Weighted clusters for the mixed-field Ising antiferromagnet on the bilayer prismatic pentagonal lattice, J = (1, 1, 1, 1, 1), g = 2, h = 0.6

Spins 1/2 with Pauli matrices X, Y, Z sit on the infinite bilayer prismatic pentagonal lattice. Its 2D cell has six sites (A1, A2, B1 to B4), and B3(−1,0) is B3 shifted by (−1,0) cells. Each cell's 13 bonds form five symmetry classes:
class 1, J₁ = 1: B1–B3, B1–B3(−1,0), B2–B4, B2–B4(−1,0) (in a layer, making chains)
class 2, J₂ = 1: A1–B2, A1–B4(0,−1), A2–B1, A2–B3(0,−1) (in a layer, making three-site paths)
class 3, J₃ = 1: A1–A1(1,0), A2–A2(1,0) (in a layer, making chains)
class 4, J₄ = 1: B1–B2, B3–B4 (rungs, making dimers)
class 5, J₅ = 1: A1–A2 (rungs, making dimers)
H = Σ J ZᵢZⱼ − h Σ Xᵢ − g Σ Zᵢ counts each bond once, with g = 2 and h = 0.6. Bound the ground-state energy per site, e.

Bounds are rounded outwards (lower ones down, upper ones up). Gaps and percentages come from the printed numbers.

Let z₁, z₂, z₃, z₄, z₅ be the means of ⟨ZZ⟩ over each class, x(A), x(B) those of ⟨X⟩ over each letter's sites and m(A), m(B) those of ⟨Z⟩ over each letter's sites. Then e = (2/3)z₁ + (2/3)z₂ + (1/3)z₃ + (1/3)z₄ + (1/6)z₅ − 0.2 x(A) − 0.4 x(B) − (2/3)m(A) − (4/3)m(B). A site's X term anticommutes with its half of its bonds plus its Z term, of norm 4.5 at an A site and 4 at a B site. Their squares add, so e ≥ −(1/3)√(0.6² + 4.5²) − (2/3)√(0.6² + 4²) ≥ −4.2098.

Any state bounds e from above. These repeat a unit along the given cell vectors, perhaps with commuting or disjoint gates on top, so that interval arithmetic can evaluate them on the infinite lattice.
optimized unit | repeated by | e ≤
24 unentangled spins | (2,0) (1,−2) | −1.7459
24 spins with 52 commuting gates exp(−iθSᶻSᶻ), one a bond, in local axes | (2,0) (1,−2) | −1.7492
one 16-site and one 8-site cluster | (2,0) (1,−2) | −1.7491
one 16-site and one 8-site cluster joined by three 4-site and four 3-site gates | (2,0) (1,−2) | −1.7497

For Anderson's cluster bound, spread one cell's total couplings, 4 for z₁, 4 for z₂, 2 for z₃, 2 for z₄, 1 for z₅, −1.2 for x(A), −2.4 for x(B), −4 for m(A) and −8 for m(B), over the matching terms in a cluster, to make an operator W. Averaged over its symmetry copies, ⟨W⟩ = 6e in the ground state, so e ≥ λ/6 for its lowest eigenvalue λ. The weights can be tuned, and other terms added with weights that cancel over equivalent places, since neither changes that average. These are three of 16 clusters tried with tuned weights, each the best trade-off of bound and simplicity in its size range, except II, picked as a weaker contrast:
I, a class-4 bond with four of its six neighbours and four further sites: B1, B2, B3, B4, B3(−1,0), B4(−1,0), A1(0,1), A2(0,1), A1(−1,1), A2(−1,1)
II, a pentagon with five of its twelve neighbours: A1, B2, B4, B2(1,0), A1(1,0), B3, A2, A2(1,0), B4(0,−1), B4(1,−1)
III, a square with four of its ten neighbours and four further sites: A1, A2, B1, B2, B3, B4, B3(−1,0), B4(−1,0), A1(0,1), A2(0,1), A1(−1,1), A2(−1,1)

The table has certified lower bounds on e, with the number of free weights in brackets. The gap is from a row's best bound to the best trial state's energy, relative to that energy's magnitude, 1.7497.
cluster | sites | bonds by class | equal weights | tuned weights | added pair terms | added three-site terms | gap | seconds
I | 10 | 4+4+2+3+2 | −1.8378 | −1.8335 (3) | −1.8326 (8) | −1.8314 (22) | 4.7% | 0.7
II | 10 | 2+4+2+1+2 | −2.4962 | −1.8464 (10) | −1.8352 (53) | not run | 4.9% | 2
III | 12 | 4+6+2+3+3 | −1.9277 | −1.8302 (7) | −1.7668 (36) | not run | 0.98% | 4
On III, tuned weights close 55% of the gap from −1.9277 and added pair terms 36%.

Number the sites of I from 1 to 10. Each row's terms share its weight evenly.
for | terms | equal weight | mean in a ground state of that W | tuned weight
z₁ | 1–3, 1–5, 2–4, 2–6 | 4 | −0.249 | 4
z₂ | 3–8, 4–7, 5–10, 6–9 | 4 | −0.692 | 4
z₃ | 7–9, 8–10 | 2 | −0.940 | 2
z₄ | 1–2 | 2/3 | −0.206 | 0.23
z₄ | 3–4, 5–6 | 4/3 | −0.500 | 1.77
z₅ | 7–8, 9–10 | 1 | −0.942 | 1
x(A) | 7, 8, 9, 10 | −1.2 | 0.189 | −1.2
x(B) | 1, 2 | −0.8 | 0.521 | −0.3
x(B) | 3, 4, 5, 6 | −1.6 | 0.393 | −2.1
m(A) | 7, 8, 9, 10 | −4 | 0.020 | −4
m(B) | 1, 2 | −8/3 | 0.381 | −1.89
m(B) | 3, 4, 5, 6 | −16/3 | 0.238 | −6.11
Equal weights let m(B) be 0.238 on site 3 but 0.381 on the equivalent site 1. Tuning gives these two terms the weights −1.5 and −0.95, and both means become 0.274 in a mixture of the tuned W's lowest states. With these rounded weights, interval Cholesky factorization proves W ≥ −11.0010, so e ≥ −1.8335.

That optimum still tells apart operators that the lattice makes equivalent. Added terms equalize the set below, the best of up to four tried, using one of the five further free weights.
added terms | mean beforehand | weight
Y₁Y₂ | 0.133 | 0.12
Y₃Y₄, Y₅Y₆ | 0.069 | −0.12
The twelve earlier weights are now 4, 4, 2, 0.37, 1.63, 1, −1.2, −0.33, −2.07, −4, −2.14, −5.86. With this rounding, W ≥ −10.9972, so e ≥ −1.8329, a gain of 0.0006. The table's −1.8326 comes from a separate certificate, with all eight free weights tuned to seven decimals.

The best lower bound is the table's entry for III with added pair terms, whose certificate isn't printed. So −1.7668 ≤ e ≤ −1.7497, which is 0.0038 to 0.0209 below the unentangled state's −1.7459.
uncertified mean | optimum of cluster III | best trial state | difference × coefficient in e
z₁ | −0.8691 | −0.9275 | −0.0389
z₂ | −0.4673 | −0.4584 | 0.0059
z₃ | −0.0906 | −0.0353 | 0.0184
z₄ | −0.8764 | −0.9277 | −0.0171
z₅ | −0.2305 | −0.1484 | 0.0137
x(A) | 0.4700 | 0.3733 | 0.0193
x(B) | 0.2608 | 0.2302 | 0.0122
m(A) | 0.3710 | 0.4146 | −0.0291
m(B) | 0.0520 | 0.0277 | 0.0324
The last column adds up to 0.0168, which differs from cluster III's gap of 0.0171 owing to rounding.

Retuning cluster I, without added terms, at other values of h gives these bounds, beside some of its uncertified means:
h | e ≥ | x(A) | x(B)
0 | −1.7223 | 0.00 | 0.00
0.2 | −1.7353 | 0.06 | 0.16
0.4 | −1.7733 | 0.13 | 0.31
0.8 | −1.9124 | 0.32 | 0.50
1 | −2.0073 | 0.41 | 0.56
1.4 | −2.2390 | 0.57 | 0.68
Used as a trial state at another h, the original ground state has energy e + (−(1/3)x(A) − (2/3)x(B))(h − 0.6), which can't be below that row's bound. Since e ≤ −1.7497, h = 1.4 gives (1/3)x(A) + (2/3)x(B) ≤ (−2.2390 + 1.7497)/(−0.8) ≤ 0.612 and h = 0 gives (1/3)x(A) + (2/3)x(B) ≥ (−1.7223 + 1.7497)/0.6 ≥ 0.045.